Building Bazley's bound for ¹Σ⁺, ³Σ⁺ and ³Π in CH⁵⁺ at R = 1.25 bohr

Two electrons move in the continuum around fixed nuclei: C and H are a distance R apart, where R = 1.25. In atomic units Ĥ = h₁ + h₂ + 1/r₁₂, with h = −∇²/2 − 6/r_C − 1/r_H. Energies omit the nuclear repulsion, 6/1.25 = 4.8. The point group is C∞v, of whose rotations about the z axis only multiples of 45° are used to sort the states. In each of the sectors ¹Σ⁺ (totally symmetric), ³Σ⁺ and ³Π (transforming like x), the levels are E₀ ≤ E₁ ≤ …, with each multiplet counted once. Which configurations carry the lower bound on E₀?

Bounds are rounded outwards (lower ones down, upper ones up). Gaps and percentages come from the printed numbers.

The states of h below −2.1 are counted by the eigenvalues above 1 of its Birman–Schwinger kernel. Expanding that in 1300 Sturmians, with a bound on the rest, shows that eigenvalue number 15 is at most 0.893, so there are only 14: 6×σ + 3×π + δ. Gaussian orbitals |i⟩ approximate those, and 6×σ + 3×π + δ more, marked °, allow for correlation. Bounds on their residuals prove h ≥ Σ eᵢ|i⟩⟨i| − 2.1(1 − P), where P projects on all 28. These are the main ones used below, with their radius about the centre of charge, their mean inverse distance from each kind of centre (which shows where they sit) and their e:

orbital | √⟨r²⟩ | ⟨1/r_C⟩ | ⟨1/r_H⟩ | e
1σ | 0.338 | 6.00 | 0.80 | −18.802
2σ | 0.901 | 1.45 | 1.36 | −5.730
1π | 0.904 | 1.52 | 0.74 | −5.230
3σ | 1.09 | 1.53 | 0.56 | −5.059
4σ | 1.5 | 0.89 | 1.32 | −3.115
2π | 1.7 | 0.74 | 0.76 | −2.704
5σ | 2.0 | 0.70 | 0.64 | −2.597
3π | 2.1 | 0.70 | 0.46 | −2.442
6σ | 2.3 | 0.70 | 0.37 | −2.363
7σ° | 1.6 | 1.18 | 1.34 | −1.168
4π° | 1.7 | 1.21 | 0.60 | −0.815
8σ° | 1.5 | 1.04 | 1.76 | −0.642
9σ° | 1.7 | 1.36 | 0.72 | −0.511
2δ° | 0.95 | 1.84 | 0.72 | 0.318
11σ° | 0.55 | 4.46 | 0.86 | 9.583
6π° | 0.55 | 4.37 | 0.78 | 10.003
12σ° | 0.49 | 10.22 | 0.78 | 15.440

Without repulsion a configuration has its bare energy, the sum of its e. A state with an electron outside P is only known to lie above −18.802 − 2.1 = −20.902, a ceiling on every bound from these orbitals. Bazley's projection restores part of the repulsion: by Cauchy–Schwarz, 1/r₁₂ is at least the operator that is (Q r₁₂ Q)⁻¹ on a set Q of configurations and 0 elsewhere, so that replacement lowers every level. A bound is set either by an eigenvalue of the matrix inside Q or by something left outside. Q starts from the lowest configuration. Each later step adds the lowest one outside if that holds the bound down, and otherwise the one that gains most at that step. The first few give a certificate: with their bare energies D on a diagonal and a rounded matrix M ≥ Q r₁₂ Q, completing squares in D + M⁻¹ − x leaves as many negative ones as there are eigenvalues below x. That is done with the exact M⁻¹ and shown rounded, without terms under 0.0005, and rounding M and x can leave it a little below the table's row for the same configurations. The conclusions use each table's last row, and not these short certificates.

¹Σ⁺ has 12·13/2 (σ⊗σ) + 6·7/2 (π⊗π) + 2·3/2 (δ⊗δ) = 102 configurations. From above, 128 correlated Gaussians give −34.0082, which leaves 3.5958 to recover from bare (1σ)².

added to Q | its bare energy | bound set by | E₀ ≥ | recovered
(1σ)² | −18.802 − 18.802 = −37.604 | Q's matrix | −34.862 | 76.3%
1σ 12σ° | −18.802 + 15.440 = −3.362 | Q's matrix | −34.788 | 78.3%
1σ 3σ | −18.802 − 5.059 = −23.861 | Q's matrix | −34.719 | 80.2%
1σ 9σ° | −18.802 − 0.511 = −19.313 | Q's matrix | −34.673 | 81.5%
1σ 6σ | −18.802 − 2.363 = −21.165 | Q's matrix | −34.618 | 83.0%
1σ 2σ | −18.802 − 5.730 = −24.532 | Q's matrix | −34.585 | 84.0%
1σ 8σ° | −18.802 − 0.642 = −19.444 | Q's matrix | −34.561 | 84.6%
all 102 |  | Q's matrix | −34.244 | 93.4%

For the first three, with x = −34.731:

rows of M | rows of M⁻¹, to four decimals | diagonal of D + M⁻¹ − x
0.366  −0.064  −0.085 | 2.8883  0.5032  0.2930 | 0.0153
−0.064  0.404  −0.063 | 0.5032  2.5889  0.2176 | 33.9579
−0.085  −0.063  0.946 | 0.2930  0.2176  1.0979 | 11.9679

The quadratic form is about 33.958(v₂ + 0.015v₁ + 0.006v₃)² + 11.967(v₃ + 0.024v₁)² + 0.0008v₁². Outside Q nothing is below 1σ 2σ at −24.532, so E₀ ≥ −34.731, against the table's −34.719.

³Σ⁺ has 12·11/2 (σ⊗σ) + 6·5/2 (π⊗π) + 2·1/2 (δ⊗δ) = 82 configurations. From above, 256 correlated Gaussians give −23.3690, which leaves 1.1630 to recover from bare 1σ 2σ.

added to Q | its bare energy | bound set by | E₀ ≥ | recovered
1σ 2σ | −18.802 − 5.730 = −24.532 | 1σ 3σ | −23.861 | 57.7%
1σ 3σ | −18.802 − 5.059 = −23.861 | Q's matrix | −23.507 | 88.1%
1σ 4σ | −18.802 − 3.115 = −21.917 | Q's matrix | −23.481 | 90.4%
1σ 7σ° | −18.802 − 1.168 = −19.970 | Q's matrix | −23.462 | 92.0%
1σ 5σ | −18.802 − 2.597 = −21.399 | Q's matrix | −23.440 | 93.9%
1σ 8σ° | −18.802 − 0.642 = −19.444 | Q's matrix | −23.429 | 94.8%
1σ 11σ° | −18.802 + 9.583 = −9.219 | Q's matrix | −23.422 | 95.4%
all 82 |  | Q's matrix | −23.377 | 99.3%

For the first three, with x = −23.484:

rows of M | rows of M⁻¹, to four decimals | diagonal of D + M⁻¹ − x
0.974  −0.064  −0.228 | 1.0693  0.0764  0.1606 | 0.0213
−0.064  0.973  −0.037 | 0.0764  1.0342  0.0363 | 0.6572
−0.228  −0.037  1.536 | 0.1606  0.0363  0.6757 | 2.2427

The quadratic form is about 2.243(v₃ + 0.072v₁ + 0.016v₂)² + 0.657(v₂ + 0.112v₁)² + 0.0015v₁². Outside Q nothing is below 1σ 5σ at −21.399, so E₀ ≥ −23.484, against the table's −23.481.

³Π has 12·6 (σ⊗π) + 6·2 (π⊗δ) = 84 configurations. From above, 128 correlated Gaussians give −22.7313, which leaves 1.3007 to recover from bare 1σ 1π.

added to Q | its bare energy | bound set by | E₀ ≥ | recovered
1σ 1π | −18.802 − 5.230 = −24.032 | Q's matrix | −22.901 | 87.0%
1σ 3π | −18.802 − 2.442 = −21.244 | Q's matrix | −22.872 | 89.2%
1σ 4π° | −18.802 − 0.815 = −19.617 | Q's matrix | −22.832 | 92.3%
1σ 2π | −18.802 − 2.704 = −21.506 | Q's matrix | −22.817 | 93.4%
1σ 6π° | −18.802 + 10.003 = −8.799 | Q's matrix | −22.805 | 94.3%
1π 3σ | −5.230 − 5.059 = −10.289 | Q's matrix | −22.799 | 94.8%
2δ° 6π° | 0.318 + 10.003 = 10.321 | Q's matrix | −22.796 | 95.0%
all 84 |  | Q's matrix | −22.744 | 99.0%

For the first three, with x = −22.833:

rows of M | rows of M⁻¹, to four decimals | diagonal of D + M⁻¹ − x
0.884  −0.237  −0.167 | 1.2297  0.2110  0.2217 | 0.0307
−0.237  1.930  −0.522 | 0.2110  0.6114  0.2490 | 2.2004
−0.167  −0.522  1.423 | 0.2217  0.2490  0.8201 | 4.0361

The quadratic form is about 4.036(v₃ + 0.055v₁ + 0.062v₂)² + 2.185(v₂ + 0.090v₁)² + 0.0007v₁². Outside Q nothing is below 1σ 2π at −21.506, so E₀ ≥ −22.833, against the table's −22.832.

Taking out of the full Q every configuration with an orbital of one symmetry lowers the bounds by:

orbitals | ¹Σ⁺ | ³Σ⁺ | ³Π
σ | 3.360 (to bare (1σ)²) | 1.155 (to bare 1σ 2σ) | 1.288 (to bare 1σ 1π)
π | 0.115 | 0.013 | 1.288 (to bare 1σ 1π)
δ | 0.001 | under 0.001 | 0.014

The full bounds took 12 s. In the vector that attains each (uncertified), the slack comes from the projected repulsion and from replacing h by e. Those two parts reach from the unrounded bound up to that vector's own true energy, and so need not add up to the gap to the Gaussians' upper bound. That gap is also given relative to the ionization energy (the ion's ground energy, from a separate trial function, less this level's upper bound: −18.801 + 34.008 = 15.207 for ¹Σ⁺, −18.801 + 23.369 = 4.568 for ³Σ⁺, −18.801 + 22.731 = 3.930 for ³Π).

sector | leading weights | true − projected repulsion | ⟨h₁ + h₂⟩ − bare | gap
¹Σ⁺ | (1σ)² 0.994, 1σ 3σ 0.0017, 1σ 2σ 0.0010 | 3.5032 − 3.2621 = 0.2411 | 0.0079 | 0.2358 (1.6%)
³Σ⁺ | 1σ 2σ 0.968, 1σ 3σ 0.015, 1σ 4σ 0.0092 | 1.0968 − 1.0908 = 0.0060 | 0.0078 | 0.0080 (0.18%)
³Π | 1σ 1π 0.978, 1σ 3π 0.011, 1σ 2π 0.0050 | 1.2271 − 1.2177 = 0.0094 | 0.0097 | 0.0127 (0.32%)